Consistent marginals for the spin-1 Heisenberg J₁–J₃ chain

Each site n ∈ ℤ has a spin Sₙ of length 1 (ħ = 1), and

H = Σₙ [Sₙ·Sₙ₊₁ + 0.75 Sₙ·Sₙ₊₃].

Bound the ground-state energy per site, e, by requiring a cluster's density matrix to look translation invariant.

Gaps and percentages come from the printed, rounded numbers.

On S₁…S₆, sharing each term equally among its copies gives

K = (1/5) (S₁·S₂ + S₂·S₃ + S₃·S₄ + S₄·S₅ + S₅·S₆) + (1/4) (S₁·S₄ + S₂·S₅ + S₃·S₆),

whose translates add up to H. The lowest sectors of K begin at −2.3720 for total spin 0 (15 multiplets), −2.190 for 1 (36) and −1.815 for 2 (40). So e ≥ −2.3720 (bounds are verified and rounded outwards). Averaged over translations, the true state has the same reduced density matrix (marginal) on S₁…S₅ and S₂…S₆, and minimizing ⟨K⟩ under that condition raises the bound to −2.3507. To see what matters, each row below requires one more operator to have the same mean on all its copies in the cluster. Each was picked for its gain and simplicity, from up to 13 tried at that step.

operator | copies' means in the previous optimal density matrix | e ≥ | part of the full gain so far
Sₙ·Sₙ₊₁ | −1.38, −1.23, −1.20, −1.23, −1.38 | −2.3507 | 100%

The multipliers of these conditions add terms that cancel between translates. Rounded, they give the certificate

K′ = −0.04 S₁·S₂ + 0.12 S₂·S₃ + 0.32 S₃·S₄ + 0.38 S₄·S₅ + 0.22 S₅·S₆ + 0.24 S₁·S₄ + 0.27 S₂·S₅ + 0.24 S₃·S₆.

The lowest sectors of K′ begin at −2.3507 for total spin 0, −2.283 for 1 and −2.081 for 2. So e ≥ −2.3507.

Matrix-product states of bond dimension χ give e ≤ −1.933 (χ = 2), −2.028 (χ = 4), −2.072 (χ = 8), −2.081 (χ = 16) and −2.085 (χ = 32). The best product state found has −1.750, so the correlation energy is about 0.335. The table's three lower bounds impose no condition, equal means for the terms of H, and equal marginals. The gap from the third to −2.085 is given relative to the correlation energy.

cluster | states | no condition | terms of H | marginals | gap | time
S₁…S₄ | 81 | −2.668 | −2.625 | −2.625 | 161% | 0.4 s
S₁…S₅ | 243 | −2.352 | −2.3507 | −2.3507 | 79% | 0.1 s
S₁…S₆ | 729 | −2.3720 | −2.3507 | −2.3507 | 79% | 0.2 s
S₁…S₇ | 2187 | −2.241 | −2.194 | −2.194 | 33% | 4 s

Hence −2.194 ≤ e ≤ −2.085. The lower bound comes from the marginals on S₁…S₇, by a separate certificate that is not printed. On S₁…S₇, operators outside H add nothing to the digits of −2.194.

uncertified mean | optimum on 6 spins | on 7 | trial state
Sₙ·Sₙ₊₁ | −1.252 | −1.293 | −1.262
Sₙ·Sₙ₊₃ | −1.465 | −1.201 | −1.098

The optimum has entropy under 0.01 bits on S₁…S₆ but 1.58 on S₁…S₅, a drop that no translation-invariant state can have. On S₁…S₇ the drop is 0.66 bits.

With coefficient g on O = Sₙ·Sₙ₊₃, equal marginals within S₁…S₆ and freshly optimized trial states with χ ≤ 16 give:

g | e ≥ | e ≤ | product state | gap | ⟨O⟩ at the optimum | in the trial state
0.375 | −1.839 | −1.696 | −1.375 | 45% | −1.248 | −0.944
0.75 | −2.3507 | −2.081 | −1.750 | 81% | −1.465 | −1.094
1.125 | −2.928 | −2.507 | −2.125 | 110% | −1.602 | −1.169
1.5 | −3.548 | −2.954 | −2.500 | 131% | −1.701 | −1.214
2.25 | −4.877 | −3.887 | −3.250 | 155% | −1.830 | −1.266